Bounds on the spin states of a ligand-bridged chain of ions of spin 1/2, 3/2 and 1/2

The cluster has seven orbitals and nine electrons, with model parameters in eV:
- ions A and C: orbital d₁ at ε = −6; U = 8
- ligands L and M: orbital p at ε = −3; U = 3
- ion B: orbitals d₁, d₂ and d₃ at ε = −18; U = 8, J = 1
Each atom has Σ εᵢnᵢ + U Σ nᵢ↑nᵢ↓, plus Kanamori's (U − 5J/2)nᵢnⱼ − 2J Sᵢ·Sⱼ + J(c†ᵢ↑c†ᵢ↓cⱼ↓cⱼ↑ + h.c.) for each pair of its orbitals. The hopping −t Σσ (c†ᵢσ cⱼσ + h.c.) has t = 1.2 for A(d₁)–L(p), B(d₁)–L(p), B(d₁)–M(p) and C(d₁)–M(p).

E(S) is this finite model's lowest energy with total spin S, measured from −57 eV, the rounded minimum without hopping. Which spin is lowest, and how much of the Hilbert space does a proof need?

Bounds are rounded outwards (lower ones down, upper ones up, after a tiny safety margin that can shift even round values). Differences and percentages come from the printed numbers.

Write n(s) for an atom with n electrons and spin s. The atomic multiplets used below are
- A and C: 0(0) at 0; 1(1/2) at −6; 2(0) at −4
- L and M: 0(0) at 0; 1(1/2) at −3; 2(0) at −3
- B: 2(1) at −31; 3(3/2) at −39; 3(1/2) at −36; 4(1) at −37; 4(0) at −35

Sort the states of spin S into classes by the multiplet on each atom, merging classes that differ by a symmetry of the bond pattern. If a state's parts have lengths xₖ, then ⟨H⟩ ≥ Σ fₖxₖ² − 2Σ τₖₗxₖxₗ, where fₖ is class k's atomic energy and τₖₗ, for l < k, is the norm of the hopping between two classes. So this comparison matrix's lowest eigenvalue bounds E(S) from below. H also conserves the parity of the electron count in each of {A(d₁), L(p), B(d₁), M(p), C(d₁)}, B(d₂) and B(d₃), so each parity sector can have its own matrix, and E(S) is at least the least of their bounds. Numerically a lowest state lies in (odd, odd, odd) for S = 1/2, 3/2 and 5/2. There the matrix has 30 classes for S = 1/2, 22 classes for S = 3/2 and six classes for S = 5/2, of which the table lists the main ones.

class | A L B M C | f | τ to earlier rows, S = 1/2 | τ to earlier rows, S = 3/2 | τ to earlier rows, S = 5/2 | x² at the bound, S = 1/2 | true weight
1 | 1(1/2) 2(0) 3(3/2) 2(0) 1(1/2) | 0 | – | – | – | 0.356 | 0.475
2 | 1(1/2) 2(0) 4(1) 1(1/2) 1(1/2) | 2 | 1.70 to 1 | 1.70 to 1 | 1.70 to 1 | 0.218 | 0.174
3 | 2(0) 1(1/2) 3(3/2) 2(0) 1(1/2) | 2 | 1.70 to 1 | 1.70 to 1 | 1.70 to 1 | 0.180 | 0.230
4 | 2(0) 2(0) 3(3/2) 1(1/2) 1(1/2) | 2 | – | – | – | 0.010 | 0.002
5 | 1(1/2) 2(0) 3(1/2) 2(0) 1(1/2) | 3 | 1.70 to 2 | 1.70 to 2 | no such state | 0.046 | 0.0005
6 | 1(1/2) 2(0) 4(0) 1(1/2) 1(1/2) | 4 | 1.70 to 5 | 1.70 to 5 | no such state | 0.006 | <10⁻⁵
7 | 2(0) 1(1/2) 3(3/2) 1(1/2) 2(0) | 4 | 1.70 to 3 | 1.70 to 3 | 1.70 to 3 | 0.022 | 0.027
8 | 2(0) 1(1/2) 4(1) 1(1/2) 1(1/2) | 4 | 1.20 to 2, 1.20 to 3, 1.20 to 4 | 1.20 to 2, 1.20 to 3, 1.20 to 4 | 1.20 to 2, 1.20 to 3, 1.20 to 4 | 0.068 | 0.045
9 | 2(0) 1(1/2) 3(1/2) 2(0) 1(1/2) | 5 | 1.70 to 5, 1.20 to 8 | 1.70 to 5, 1.20 to 8 | no such state | 0.024 | 0.001
10 | 2(0) 2(0) 3(1/2) 1(1/2) 1(1/2) | 5 | 1.20 to 8 | 1.20 to 8 | no such state | 0.007 | 0.003
11 | 2(0) 0(0) 4(1) 2(0) 1(1/2) | 7 | 1.70 to 2, 1.39 to 3, 0.980 to 9 | 1.70 to 2, 1.39 to 3, 0.980 to 9 | no such state | 0.030 | 0.024
12 | 1(1/2) 2(0) 4(1) 2(0) 0(0) | 8 | 1.70 to 2 | 1.70 to 2 | no such state | 0.007 | 0.004
13 | 2(0) 1(1/2) 4(1) 0(0) 2(0) | 9 | 1.96 to 7, 1.70 to 8, 1.20 to 11 | 1.55 to 7, 1.70 to 8, 1.20 to 11 | no such state | 0.008 | 0.006
14 | 2(0) 2(0) 2(1) 2(0) 1(1/2) | 10 | 1.39 to 3, 1.39 to 4, 0.980 to 9, 0.980 to 10 | 1.39 to 3, 1.39 to 4, 0.980 to 9, 0.980 to 10 | no such state | 0.006 | 0.005
the rest | … | … | … | … | … | 0.012 | 0.003

With their entries unrounded, the whole matrices' lowest eigenvalues are at least −2.535, −2.504 and −1.869. Next, keep all states below a cut in f. Alone they give an upper bound. Keeping their coupling to the rest, whose own block is replaced by floors from its comparison matrix, gives a lower bound. For S = 1/2 the cuts keep 1, 23, 118, 245 and 435 of 490 states. The last row is a verified diagonalization, and the others took 1.9 s in all.

method | E(1/2) | E(3/2) | E(5/2)
classes by charge alone | ≥ −3.129 | ≥ −3.097 | ≥ −1.912
classes by multiplet | ≥ −3.012 | ≥ −2.886 | ≥ −1.912
classes by multiplet and parity | ≥ −2.535 | ≥ −2.504 | ≥ −1.869
cut at 1 eV | [−2.535, 0.001] | [−2.504, 0.001] | [−1.869, 0.001]
cut at 3 eV | [−2.535, −1.599] | [−2.504, −1.599] | [−1.869, −1.599]
cut at 6 eV | [−2.465, −1.863] | [−2.197, −1.866] | [−1.869, −1.868]
cut at 10 eV | [−2.196, −2.119] | [−2.101, −2.042] | [−1.869, −1.868]
cut at 16 eV | [−2.195, −2.194] | [−2.101, −2.100] | [−1.869, −1.868]
all states | [−2.1950, −2.1949] | [−2.1001, −2.1000] | [−1.8686, −1.8685]

For S = 1/2 the multiplet bound in the sector shown misses the last row's upper end by 0.3401 eV, or 15% of |E(1/2)|, which measures the gain from hopping. Making the true state's couplings between classes all negative changes nothing, so the slack comes from its parts not attaining the norms and floors. The ground state is a doublet, and the quartet is 94.8 to 95.0 meV higher. Given its upper bound, the rows down to the cut at 10 eV already exclude the other spins shown.

With every hopping scaled, the bound by multiplet and parity and a numerical eigenvector give these brackets.

factor | E(1/2) | E(3/2) | E(5/2) | width/|E(1/2)|
0.25 | [−0.1781, −0.1746] | [−0.1781, −0.1732] | [−0.17098, −0.17097] | 2.0%
0.5 | [−0.693, −0.650] | [−0.692, −0.635] | [−0.60842, −0.60841] | 6.6%
1.5 | [−5.071, −4.205] | [−4.913, −4.036] | [−3.33327, −3.33326] | 21%
2 | [−7.951, −6.468] | [−7.574, −6.276] | [−4.87552, −4.87551] | 23%